Bounds on the lowest ²A₁ and ⁴B₂ levels of LiHe₂⁴⁺ (equilateral triangle, R = 0.6 bohr)

Three electrons move in the continuum around fixed nuclei: Li, He(1) and He(2) form an equilateral triangle of side R, where R = 0.6. In atomic units Ĥ = h₁ + h₂ + h₃ + 1/r₁₂ + 1/r₁₃ + 1/r₂₃, with h = −∇²/2 − 3/r_Li − 2/r_He(1) − 2/r_He(2). Energies omit the nuclear repulsion, 4/0.6 + 2·6/0.6 ≈ 26.667. The point group is C2v, with Li at (0, 0, 0.30), He(1) at (0, 0.30, −0.22) and He(2) at (0, −0.30, −0.22). In each of the sectors ²A₁ (totally symmetric) and ⁴B₂ (transforming like y), the levels are E₀ ≤ E₁ ≤ …, with each multiplet counted once. Enclose E₀.

Bounds are rounded outwards (lower ones and ρ down, upper ones up). Percentage gaps come from the printed numbers.

The simplest bound unites the centres. With the hydrogen-like g_A = −∇²/2 − 7/r_A, h = (3/7)g_Li + (2/7)g_He(1) + (2/7)g_He(2), so dropping the repulsion and filling each g's shells gives at least −55.125 for doublets (1s² 2s) and −36.75 for quartets (1s 2s 2p). The states of h below −1.16 are counted by the eigenvalues above 1 of its Birman–Schwinger kernel. Expanding that in 1950 Sturmians, with a bound on the rest, shows that eigenvalue number 31 is at most 0.938, so there are only 30: 13×a₁ + 7×b₂ + 7×b₁ + 3×a₂. Gaussian orbitals |i⟩ approximate those, and 4×a₁ + 2×b₂ + a₂ + 2×b₁ more allow for correlation. Bounds on their residuals prove h ≥ Σ eᵢ|i⟩⟨i| − 1.16(1 − P), where P projects on all 39. These are the main ones used below, with their radius about the centre of charge, their mean inverse distance from each kind of centre (which shows where they sit) and their e:

orbital | √⟨r²⟩ | ⟨1/r_Li⟩ | ⟨1/r_He(1)⟩ | e
1a₁ | 0.491 | 2.90 | 2.15 | −11.791
2a₁ | 0.755 | 2.07 | 1.73 | −6.590
1b₂ | 0.826 | 1.39 | 1.77 | −5.977
1b₁ | 0.967 | 1.28 | 1.22 | −5.012
3a₁ | 1.4 | 1.07 | 0.94 | −4.126
4a₁ | 1.7 | 0.85 | 0.84 | −2.891
2b₂ | 1.5 | 0.84 | 0.86 | −2.866
5a₁ | 1.8 | 0.79 | 0.73 | −2.719
1a₂ | 1.7 | 0.73 | 0.74 | −2.650
3b₂ | 2.0 | 0.67 | 0.74 | −2.618

Without repulsion a configuration has its bare energy, the sum of its e. Bazley's projection restores part of the repulsion: by Cauchy–Schwarz, 1/r₁₂ is at least the operator that is (Q r₁₂ Q)⁻¹ on a set Q of orbital pairs and 0 elsewhere. One use of it is to split Ĥ into pairs, as half the sum of hᵢ + hⱼ + 2/rᵢⱼ. Each term is then above −16.055 (³A₁) as a triplet and −19.956 (¹A₁) as a singlet. That gives (3/4)(−16.055 − 19.956) ≥ −27.009 for doublets, which have on average 3/2 pairs of each kind, and (3/2)(−16.055) ≥ −24.083 for quartets, whose three pairs are all triplets. With the three projected repulsions kept together, a state with an electron outside P is only known to lie above the other two electrons' bound plus that electron's −1.16. That is a ceiling on the bounds, at −21.714 − 1.16 = −22.874 for doublets and −17.192 − 1.16 = −18.352 for quartets. With all pairs in Q, the sectors with the lowest bounds are:

sector | lowest configuration | bare | configurations | E₀ ≥
²A₁ | (1a₁)² 2a₁ | −11.791 − 11.791 − 6.590 = −30.172 | 5306 | −25.760
²B₂ | (1a₁)² 1b₂ | −11.791 − 11.791 − 5.977 = −29.559 | 4938 | −25.317
²B₁ | (1a₁)² 1b₁ | −11.791 − 11.791 − 5.012 = −28.594 | 4938 | −24.618
²A₂ | (1a₁)² 1a₂ | −11.791 − 11.791 − 2.650 = −26.232 | 4578 | −23.110
⁴B₂ | 1a₁ 2a₁ 1b₂ | −11.791 − 6.590 − 5.977 = −24.358 | 2298 | −21.032
⁴B₁ | 1a₁ 2a₁ 1b₁ | −11.791 − 6.590 − 5.012 = −23.393 | 2298 | −20.249
⁴A₁ | 1a₁ 2a₁ 3a₁ | −11.791 − 6.590 − 4.126 = −22.507 | 2330 | −19.790
⁴A₂ | 1a₁ 1b₂ 1b₁ | −11.791 − 5.977 − 5.012 = −22.780 | 2213 | −19.716

The next bare energies in ²A₁ are (1a₁)² 3a₁ at −27.708, (1a₁)² 4a₁ at −26.473 and (1a₁)² 5a₁ at −26.301. The next bare energies in ⁴B₂ are 1a₁ 1b₂ 3a₁ at −21.894, 1a₁ 2a₁ 2b₂ at −21.247 and 1a₁ 2a₁ 3b₂ at −20.999. With Q limited to pairs of the lowest orbitals (35 s in all), the ceiling and the first two levels' bounds are:

orbitals | ²A₁ ceiling | E₀ ≥ | E₁ ≥ | ⁴B₂ ceiling | E₀ ≥ | E₁ ≥
2 | −23.115 | −26.237 | −26.082 | −18.929 | −23.292 | −21.896
3 | −23.096 | −26.216 | −26.063 | −18.474 | −21.321 | −20.870
4 | −23.088 | −26.208 | −26.055 | −18.474 | −21.321 | −20.870
6 | −23.044 | −26.118 | −24.604 | −18.443 | −21.275 | −20.150
9 | −23.040 | −26.086 | −24.521 | −18.432 | −21.248 | −19.891
13 | −23.033 | −26.076 | −24.473 | −18.431 | −21.218 | −19.413
30 | −23.013 | −26.033 | −24.418 | −18.418 | −21.188 | −19.369
34 | −23.003 | −25.986 | −24.407 | −18.405 | −21.138 | −19.353
39 | −22.874 | −25.760 | −24.217 | −18.352 | −21.032 | −19.255

For a normalized ψ of K symmetrized correlated Gaussians, λ = ⟨Ĥ⟩ is an upper bound and r = (Ĥ − λ)ψ is the residual. If λ < ρ ≤ E₁, then (Ĥ − E₀)(Ĥ − ρ) ≥ 0, which gives Temple's E₀ ≥ λ − ‖r‖²/(ρ − λ). Even with half its kinetic energy, h is certified to stay above −16.4. So with T the electrons' kinetic energy and any s > 0, Ĥ + c ≥ (T + s)/2 for c = 49.2 + s/2. Dividing the product by Ĥ + c discounts the residual's short wavelengths, and gives the weighted bound E₀ ≥ λ − μ(ρ + c)/(ρ − λ) for a certified μ ≥ 2⟨r|(T + s)⁻¹|r⟩. Both norms are rounded up far enough to cover the rounding of λ.

²A₁ has ρ = −24.217, s = 10 and c = 54.2:

K | λ | ‖r‖² | μ | Temple's bound | weighted bound | seconds
2 | −24.506 | 68.8 | 1.31 | −262.6 | −160.416 | 0.2
4 | −25.029 | 60.9 | 0.871 | −100.1 | −57.191 | 0.5
8 | −25.370 | 43.5 | 0.341 | −63.1 | −34.238 | 1.1
16 | −25.475 | 27.7 | 0.148 | −47.5 | −29.003 | 2.8
32 | −25.534 | 16.8 | 0.0459 | −38.3 | −26.579 | 8.5
64 | −25.551 | 9.14 | 0.0136 | −32.41 | −25.857 | 22
128 | −25.5563 | 5.77 | 0.00423 | −29.87 | −25.6510 | 73

In the last row ρ − λ = 1.3393, so the weighted bound subtracts 0.00423·29.983/1.3393 ≤ 0.0947.

⁴B₂ has ρ = −19.255, s = 10 and c = 54.2:

K | λ | ‖r‖² | μ | Temple's bound | weighted bound | seconds
2 | −19.998 | 51.9 | 1.28 | −89.9 | −80.200 | 0.2
4 | −20.540 | 44.6 | 0.626 | −55.3 | −37.564 | 0.5
8 | −20.777 | 30.2 | 0.292 | −40.7 | −27.482 | 1.3
16 | −20.901 | 26.1 | 0.129 | −36.8 | −23.640 | 3.0
32 | −20.949 | 13.9 | 0.0414 | −29.16 | −21.804 | 7.8
64 | −20.965 | 8.78 | 0.0126 | −26.10 | −21.223 | 23
128 | −20.9702 | 5.04 | 0.00337 | −23.91 | −21.0389 | 75

In the last row ρ − λ = 1.7152, so the weighted bound subtracts 0.00337·34.945/1.7152 ≤ 0.0687.

Here are the lower bounds together. In brackets is each one's gap to the best upper bound, relative to the ionization energy (the ion's ground energy, from a separate trial function, less this level's upper bound: −21.591 + 25.556 = 3.965 for ²A₁) and the mean electron repulsion (3.216 for ⁴B₂).

method | ²A₁ | ⁴B₂
united centres | −55.125 (746%) | −36.75 (491%)
bare | −30.172 (116%) | −24.358 (105%)
pairs | −27.009 (37%) | −24.083 (97%)
Bazley, 39 orbitals | −25.760 (5.1%) | −21.032 (1.9%)
Temple | −29.87 (109%) | −23.91 (91%)
weighted | −25.6510 (2.4%) | −21.0389 (2.1%)
E₀ ∈ | [−25.6510, −25.5563] | [−21.032, −20.9702]

⁴B₂ − ²A₁ is in [4.5243, 4.6808], and the first row whose bound on ⁴B₂ proves that order is "bare". Adding at least 26.666 for the centres puts ²A₁ above 1.015, at least 10.237 above separated ground-state Li⁺ + He⁺ + He²⁺ (at most −(3 − 5/16)² − 2 ≤ −9.222, by a screened 1s² trial function). Adding at least 26.666 for the centres puts ⁴B₂ above 5.634, at least 14.134 above separated ground-state Li²⁺ + He⁺ + He⁺ (−9/2 − 2 − 2 = −8.5). The lowest doublet is ²A₁, as the same methods give ²B₂ ≥ −25.317, ²B₁ ≥ −24.618 and ²A₂ ≥ −23.110. The lowest quartet is ⁴B₂, as the same methods give ⁴B₁ ≥ −20.249, ⁴A₁ ≥ −19.790 and ⁴A₂ ≥ −19.716. The last trial functions have these means, which are not bounds (Σ runs over the electrons or their pairs, and equivalent centres are averaged):

state | kinetic energy | r₁₂ | Σ1/rᵢⱼ | Σ1/r_Li | Σ1/r_He(1)
²A₁ | 14.675 | 0.905 | 4.312 | 7.223 | 5.719
⁴B₂ | 14.996 | 1.10 | 3.216 | 5.987 | 5.305